Lehmann's bounds on three ¹Ag levels of He₂H₂⁴⁺ (60° rhombus, R = 2.5 bohr)

Two electrons move in the continuum around fixed nuclei: He(1), H(1), He(2) and H(2) go round a rhombus of side R, whose angle at He(1) is 60°, where R = 2.5. In atomic units Ĥ = h₁ + h₂ + 1/r₁₂, with h = −∇²/2 − 2/r_He(1) − 1/r_H(1) − 2/r_He(2) − 1/r_H(2). Energies omit the nuclear repulsion, 1/2.5 + 4·2/2.5 + 4/4.33 ≈ 4.524. The point group is D2h, with He(1) at (2.17, 0, 0), H(1) at (0, 1.25, 0), He(2) at (−2.17, 0, 0) and H(2) at (0, −1.25, 0). In the sector ¹Ag (totally symmetric), the levels are E₀ ≤ E₁ ≤ …, with each multiplet counted once. Enclose the lowest few together.

Energy bounds are rounded outwards (lower ones and ρ down, upper ones up), and certified gaps are rounded up. Heights above E₀ and their percentages come from the printed bounds.

The states of h below −0.87 are counted by the eigenvalues above 1 of its Birman–Schwinger kernel. Expanding that in 2024 Sturmians, with a bound on the rest, shows that eigenvalue number 27 is at most 0.981, so there are only 26: 7×ag + 5×b₃u + 4×b₂u + 4×b₁u + 2×b₁g + 2×b₂g + b₃g + au. Gaussian orbitals |i⟩ approximate those, and b₃g + 3×ag + 2×b₃u + b₂u + b₁g + b₁u + b₂g more allow for correlation. Bounds on their residuals prove h ≥ Σ eᵢ|i⟩⟨i| − 0.87(1 − P), where P projects on all 36. These are the main ones used below, with their radius about the centre of charge, their mean inverse distance from each kind of centre (which shows where they sit) and their e:

orbital | √⟨r²⟩ | ⟨1/r_He(1)⟩ | ⟨1/r_H(1)⟩ | e
1ag | 2.17 | 1.05 | 0.44 | −3.3107
1b₃u | 2.25 | 1.11 | 0.41 | −3.2761
2ag | 1.65 | 0.55 | 0.77 | −2.5258
2b₃u | 2.3 | 0.56 | 0.50 | −1.5920
3ag | 3.0 | 0.36 | 0.42 | −1.5236
4ag | 2.8 | 0.35 | 0.46 | −1.3758

Without repulsion a configuration has its bare energy, the sum of its e. A state with an electron outside P is only known to lie above −3.3107 − 0.87 = −4.1807, a ceiling on every bound from these orbitals. Bazley's projection restores part of the repulsion: by Cauchy–Schwarz, 1/r₁₂ is at least the operator that is (Q r₁₂ Q)⁻¹ on a set Q of configurations and 0 elsewhere, so that replacement lowers every level.

Alone in Q, a configuration is lifted by 1/⟨r₁₂⟩, which is less than its true ⟨1/r₁₂⟩, while the others stay at their bare energies. The lowest few are:

sector | configuration | bare | ⟨r₁₂⟩ | bare + 1/⟨r₁₂⟩ | ⟨1/r₁₂⟩
¹Ag | (1ag)² | −3.3107 − 3.3107 = −6.6214 | 2.631 | −6.24 | 0.702
¹Ag | (1b₃u)² | −3.2761 − 3.2761 = −6.5522 | 2.677 | −6.18 | 0.746
¹Ag | 1ag 2ag | −3.3107 − 2.5258 = −5.8365 | 2.463 | −5.43 | 0.574
¹Ag | (2ag)² | −2.5258 − 2.5258 = −5.0516 | 2.126 | −4.58 | 0.630
¹Ag | 1b₃u 2b₃u | −3.2761 − 1.5920 = −4.8681 | 2.805 | −4.51 | 0.554
¹Ag | 1ag 3ag | −3.3107 − 1.5236 = −4.8343 | 3.446 | −4.54 | 0.381
¹Ag | 1ag 4ag | −3.3107 − 1.3758 = −4.6865 | 3.369 | −4.39 | 0.354

That projection supplies a ρ ≤ Eₙ. Take the lowest n Ritz functions ψ of K correlated Gaussians, with upper bounds λ and residuals r = (Ĥ − λ)ψ. If their matrix of (Ĥ − x)(Ĥ − ρ) has k negative eigenvalues, then at least k levels lie between x and ρ, so Eₙ₋ₖ > x. That is Lehmann's bound. Even with half its kinetic energy, h is certified to stay above −6.7. So with T the electrons' kinetic energy and any s > 0, Ĥ + c ≥ (T + s)/2 for c = 13.4 + s/2. Dividing the product by Ĥ + c gives a weighted bound, in which (ρ + c)μ takes the place of ‖r‖² when x is near λ, for a certified μ ≥ 2⟨r|(T + s)⁻¹|r⟩. For comparison, "one by one" estimates the gap from applying that to single functions from the top down, each taking as its ρ the better of the result for the level above and Bazley's bound on it.

¹Ag has 10·11/2 (ag⊗ag) + 7·8/2 (b₃u⊗b₃u) + 5·6/2 (b₂u⊗b₂u) + 5·6/2 (b₁u⊗b₁u) + 3·4/2 (b₁g⊗b₁g) + 3·4/2 (b₂g⊗b₂g) + 2·3/2 (b₃g⊗b₃g) + 1·2/2 (au⊗au) = 129 configurations. With Q made from the lowest orbitals:

orbitals | size of Q | E₀ ≥ | E₁ ≥ | E₂ ≥ | E₃ ≥
1 | 1 | −6.5522 | −6.2414 | −5.8365 | −5.0516
2 | 2 | −6.3468 | −5.8365 | −5.7283 | −5.0516
3 | 4 | −6.3437 | −5.7349 | −5.3409 | −4.8681
4 | 5 | −6.3436 | −5.7335 | −5.3385 | −4.8681
6 | 7 | −6.3435 | −5.7314 | −5.3380 | −4.8681
9 | 13 | −6.3414 | −5.7247 | −5.3120 | −4.6865
13 | 23 | −6.3412 | −5.7152 | −5.3089 | −4.5630
26 | 71 | −6.3406 | −5.7079 | −5.2981 | −4.5565
31 | 95 | −6.3402 | −5.6950 | −5.2920 | −4.5548
36 | 129 | −6.3396 | −5.6753 | −5.2711 | −4.5518

Take n = 3, ρ = −4.552, s = 5 and c = 15.9. In brackets is each Ritz value's gap to its weighted lower bound, with both rounded outwards:

K | λ₀ | λ₁ | λ₂ | seconds
12 | −6.317 (0.236) | −5.598 (0.648) | −5.171 (0.796) | 0.5
24 | −6.3314 (0.0452) | −5.622 (0.132) | −5.202 (0.296) | 1.3
48 | −6.3343 (0.0075) | −5.627 (0.023) | −5.210 (0.051) | 3.6
96 | −6.33484 (0.00068) | −5.6282 (0.0025) | −5.2118 (0.0061) | 14
192 | −6.33488 (0.00013) | −5.62833 (0.00028) | −5.21204 (0.00066) | 54
384 | −6.334892 (0.000012) | −5.628344 (0.000032) | −5.212063 (0.000081) | 230

At K = 384, the certified gaps compare with the estimates from the matrix's diagonal alone:

level | ‖r‖²/(ρ − λ) | unweighted gap | μ(ρ + c)/(ρ − λ) | weighted gap | one by one
E₀ | 0.106/1.782892 ≈ 0.059 | 0.060 | 1.77×10⁻⁶·11.348/1.782892 ≈ 1.1×10⁻⁵ | 0.000012 | 2.6×10⁻⁵
E₁ | 0.0735/1.076344 ≈ 0.068 | 0.069 | 3.01×10⁻⁶·11.348/1.076344 ≈ 3.2×10⁻⁵ | 0.000032 | 7.7×10⁻⁵
E₂ | 0.0843/0.660063 ≈ 0.13 | 0.13 | 4.71×10⁻⁶·11.348/0.660063 ≈ 8.1×10⁻⁵ | 0.000081 | 8.1×10⁻⁵

level | leading configurations (uncertified) | best enclosure | height above E₀
E₀ | (1ag)² 54%, (1b₃u)² 44% | [−6.334904, −6.334892] | —
E₁ | (1b₃u)² 35%, (1ag)² 32% | [−5.628376, −5.628344] | [0.706516, 0.706560] (±0.0031%)
E₂ | 1ag 2ag 64%, (1b₃u)² 17% | [−5.212144, −5.212063] | [1.122748, 1.122841] (±0.0041%)